From D towards DQG, one inequality at a time: phosphine borane (H₃BPH₃), (6e, 6o)

The model geometry is C3v, with these bond lengths in Å: B–P 1.93; B–H1, B–H2, B–H3 1.22; P–H4, P–H5, P–H6 1.41. Angles: H1–B–P 104°, H4–P–B 118°. Dihedrals: H1–B–P–H4 −60°, H2–B–P–H4 180°. H is the Coulomb Hamiltonian of 6 electrons in the 6 natural orbitals of a ¹A′ CASSCF/cc-pVDZ solution, with 10 inner orbitals (8 a′, 2 a″) kept full. This finite model is defined by its integrals in double precision, and its lower bounds say nothing about the continuum.

Orbitals (Cs labels; main atomic weights):
1 (a′): σ(B–H); H1/H2/H3 1s 54%, B 2s 36%
2 (a′): σ(B–H1); B 2p 49%, H1 1s 33%
3 (a″): σ(B–H2, B–H3); H2/H3 1s 49%, B 2p 49%
4 (a′): σ*(B–H); B 2s 47%, H1/H2/H3 1s 44%
5 (a′): σ*(B–H1); B 2p 45%, H1 1s 33%
6 (a″): σ*(B–H2, B–H3); H2/H3 1s 49%, B 2p 45%

The determinant Φ with occupations |222000⟩ lies at −368.8761 hartree. E is H's lowest singlet eigenvalue, in millihartree (mEh) from there, and −E will be called the correlation energy. Starting from the D lower bound, how much does each short violated inequality of type Q or G buy?

Energy bounds are rounded outwards (lower ones down, upper ones up). The gaps and percentages that follow come from the printed numbers.

⟨H⟩ is linear in the one- and two-electron density matrices (the moments), so its minimum under conditions that every state obeys is a lower bound, here certified in interval arithmetic. The minimizing moments are called the optimum. With annihilators a, occupations n = a†a and their total N, ⟨B†B⟩ ≥ 0 for any linear combination B of monomials aa (D), a†a† (Q) or a†a (G). The moments are spin-invariant, and obey the sum rules ⟨X(N − 6)⟩ = ⟨XS_z⟩ = 0 for X = 1 or a†a.

Full CI (95 ¹A′ functions) gives a state Ψ with the leading weights |222000⟩ 0.973, |112110⟩ 0.0045, |121101⟩ 0.0045, |202020⟩ 0.0036, |220002⟩ 0.0036, |211011⟩ 0.0021 and occupations 1.985, 1.981, 1.981, 0.019, 0.017, 0.017. Ψ proves E ≤ −42.53 and is numerically exact, so a lower bound's gap to that is its own slack. D gives E ≥ −1258.4, a gap of 2859% of the correlation energy, and DQG gives E ≥ −45.96 (8.1%, in 0.06 s). Each step below finds a few monomials that expose a violation in the last optimum, imposes the condition on all their combinations (a small block of its matrix), and minimizes again. Progress is given as a share of the way from D to DQG. Moments are uncertified, and those of the D optimum include the occupations 2.930, 1.492, 1.492, 0.032, 0.027, 0.027.

Step 1. The optimum violates G on orbital 1 [σ(B–H)]. For B = a†₁↑a₁↓, B†B = (1−n₁↑)n₁↓ = n₁↓ − n₁↑n₁↓ has the mean 0.005 in Ψ, but −1.372 in that optimum. Then E ≥ −988.2, up by 270.2, and 22% of the way.

Step 2. The optimum violates Q on orbitals 1 [σ(B–H)], 2 [σ(B–H1)] and 3 [σ(B–H2, B–H3)]. Take B₁ = a†₁↑a†₃↓ and B₂ = a†₂↑a†₃↓.
rounded mean of | Ψ | after step 1
B₁†B₁ = (1−n₁↑)(1−n₃↓) = 1 − n₁↑ − n₃↓ + n₁↑n₃↓ | 0.003 | 0.095
B₂†B₂ = (1−n₂↑)(1−n₃↓) = 1 − n₂↑ − n₃↓ + n₂↑n₃↓ | 0.002 | −0.082
B₁†B₂ = −(1 − n₃↓)a†₂↑a₁↑ | 0.002 | −0.467
The last column's −0.082 for B₂ is already impossible, and the cross term makes it worse. For B = B₁ + B₂, ⟨B†B⟩ = 0.095 − 0.082 − 2×0.467 = −0.921, against 0.009 in Ψ. Then E ≥ −810.8, up by 177.4, and 37% of the way.

Step 3. The optimum violates Q on orbital 3 [σ(B–H2, B–H3)]. For B = a†₃↑a†₃↓, B†B = (1−n₃↑)(1−n₃↓) = 1 − n₃↑ − n₃↓ + n₃↑n₃↓ has the mean 0.006 in Ψ, but −0.805 in that optimum. Then E ≥ −801.3, up by 9.5, and 38% of the way.

Step 4. The optimum violates G on orbitals 1 [σ(B–H)] and 3 [σ(B–H2, B–H3)]. Take B₁ = a†₃↑a₁↓ and B₂ = a†₁↑a₃↓.
rounded mean of | Ψ | after step 3
B₁†B₁ = n₁↓(1−n₃↑) = n₁↓ − n₁↓n₃↑ | 0.007 | −0.014
B₂†B₂ = (1−n₁↑)n₃↓ = n₃↓ − n₁↑n₃↓ | 0.005 | −0.265
B₁†B₂ = a†₁↓a₃↑a†₁↑a₃↓ = −a†₁↑a†₁↓a₃↓a₃↑ | −0.003 | 0.903
The last column's −0.265 for B₂ is already impossible, and the cross term makes it worse. For B = B₁ − B₂, ⟨B†B⟩ = −0.014 − 0.265 − 2×0.903 = −2.085, against 0.018 in Ψ. Then E ≥ −763.2, up by 38.1, and 41% of the way.

Step 5. The optimum violates G on orbitals 1 [σ(B–H)] and 2 [σ(B–H1)]. Take B₁ = a†₁↑a₂↓ and B₂ = a†₂↑a₁↓.
rounded mean of | Ψ | after step 4
B₁†B₁ = (1−n₁↑)n₂↓ = n₂↓ − n₁↑n₂↓ | 0.005 | 0.022
B₂†B₂ = n₁↓(1−n₂↑) = n₁↓ − n₁↓n₂↑ | 0.007 | −0.226
B₁†B₂ = a†₂↓a₁↑a†₂↑a₁↓ = −a†₂↑a†₂↓a₁↓a₁↑ | −0.003 | 1.132
The last column's −0.226 for B₂ is already impossible, and the cross term makes it worse. For B = B₁ − B₂, ⟨B†B⟩ = 0.022 − 0.226 − 2×1.132 = −2.468, against 0.018 in Ψ. Then E ≥ −660.0, up by 103.2, and 49% of the way.

Step 6. The optimum violates G on orbitals 2 [σ(B–H1)] and 3 [σ(B–H2, B–H3)]. Take B₁ = a†₂↑a₃↓ and B₂ = a†₃↑a₂↓.
rounded mean of | Ψ | after step 5
B₁†B₁ = (1−n₂↑)n₃↓ = n₃↓ − n₂↑n₃↓ | 0.008 | 0.036
B₂†B₂ = n₂↓(1−n₃↑) = n₂↓ − n₂↓n₃↑ | 0.008 | −0.039
B₁†B₂ = a†₃↓a₂↑a†₃↑a₂↓ = −a†₃↑a†₃↓a₂↓a₂↑ | −0.002 | 0.916
The last column's −0.039 for B₂ is already impossible, and the cross term makes it worse. For B = B₁ − B₂, ⟨B†B⟩ = 0.036 − 0.039 − 2×0.916 = −1.835, against 0.020 in Ψ. Then E ≥ −524.4, up by 135.6, and 61% of the way.

Step 7. The optimum violates G on orbitals 1 [σ(B–H)], 2 [σ(B–H1)] and 3 [σ(B–H2, B–H3)]. Take B₁ = a†₃↓a₂↓ and B₂ = a†₁↑a₃↑.
rounded mean of | Ψ | after step 6
B₁†B₁ = n₂↓(1−n₃↓) = n₂↓ − n₂↓n₃↓ | 0.010 | 0.168
B₂†B₂ = (1−n₁↑)n₃↑ = n₃↑ − n₁↑n₃↑ | 0.008 | −0.119
B₁†B₂ = a†₂↓a₃↓a†₁↑a₃↑ = a†₁↑a†₂↓a₃↓a₃↑ | 0.002 | −0.438
The last column's −0.119 for B₂ is already impossible, and the cross term makes it worse. For B = B₁ + B₂, ⟨B†B⟩ = 0.168 − 0.119 − 2×0.438 = −0.827, against 0.022 in Ψ. Then E ≥ −488.4, up by 36.0, and 64% of the way.

Step 8. The optimum violates G on orbitals 1 [σ(B–H)] and 2 [σ(B–H1)]. Take B₁ = a†₁↑a₂↑ and B₂ = a†₁↓a₂↓.
rounded mean of | Ψ | after step 7
B₁†B₁ = (1−n₁↑)n₂↑ = n₂↑ − n₁↑n₂↑ | 0.008 | −0.119
B₂†B₂ = (1−n₁↓)n₂↓ = n₂↓ − n₁↓n₂↓ | 0.008 | −0.119
B₁†B₂ = a†₂↑a₁↑a†₁↓a₂↓ = −a†₁↓a†₂↑a₂↓a₁↑ | 0.002 | −0.296
The last column's −0.119 for B₁ is already impossible, and the cross term makes it worse. For B = B₁ + B₂, ⟨B†B⟩ = −0.119 − 0.119 − 2×0.296 = −0.830, against 0.020 in Ψ. Then E ≥ −468.6, up by 19.8, and 65% of the way.

Step 9. The optimum violates G on orbitals 1 [σ(B–H)], 2 [σ(B–H1)] and 3 [σ(B–H2, B–H3)]. Take B₁ = a†₂↑a₃↑ and B₂ = a†₁↑a₃↑.
rounded mean of | Ψ | after step 8
B₁†B₁ = (1−n₂↑)n₃↑ = n₃↑ − n₂↑n₃↑ | 0.010 | 0.058
B₂†B₂ = (1−n₁↑)n₃↑ = n₃↑ − n₁↑n₃↑ | 0.008 | 0.016
B₁†B₂ = −n₃↑a†₁↑a₂↑ | 0.000 | −0.365
In the last column the cross term's size exceeds the Cauchy–Schwarz limit √(0.058×0.016) = 0.030. For B = B₁ + B₂, ⟨B†B⟩ = 0.058 + 0.016 − 2×0.365 = −0.656, against 0.018 in Ψ. Then E ≥ −453.4, up by 15.2, and 66% of the way.

Step 10. The optimum violates Q on orbitals 1 [σ(B–H)] and 2 [σ(B–H1)]. For B = a†₁↑a†₂↓, B†B = (1−n₁↑)(1−n₂↓) = 1 − n₁↑ − n₂↓ + n₁↑n₂↓ has the mean 0.003 in Ψ, but −0.253 in that optimum. Then E ≥ −422.6, up by 30.8, and 69% of the way.

Some later steps, taken in the same way:
step | type | the block's lowest eigenvalue | E ≥ | of the way | gap over −E
15 | G | −0.16 | −262.9 | 82% | 518%
20 | G | −0.11 | −227.5 | 85% | 435%
30 | G | −0.075 | −180.2 | 89% | 324%
40 | G | −0.035 | −162.2 | 90% | 281%

At step 10, withdrawing the block of step 1, 2, 3, 4, 5, 6, 7, 8, 9 or 10 would cost under 0.1, 227.3, 0.6, 109.8, 202.3, 47.9, 59.7, 21.1, 27.7 or 30.8 mEh. After step 40, the whole matrices still have an eigenvalue of −0.17 in Q and −0.42 in G.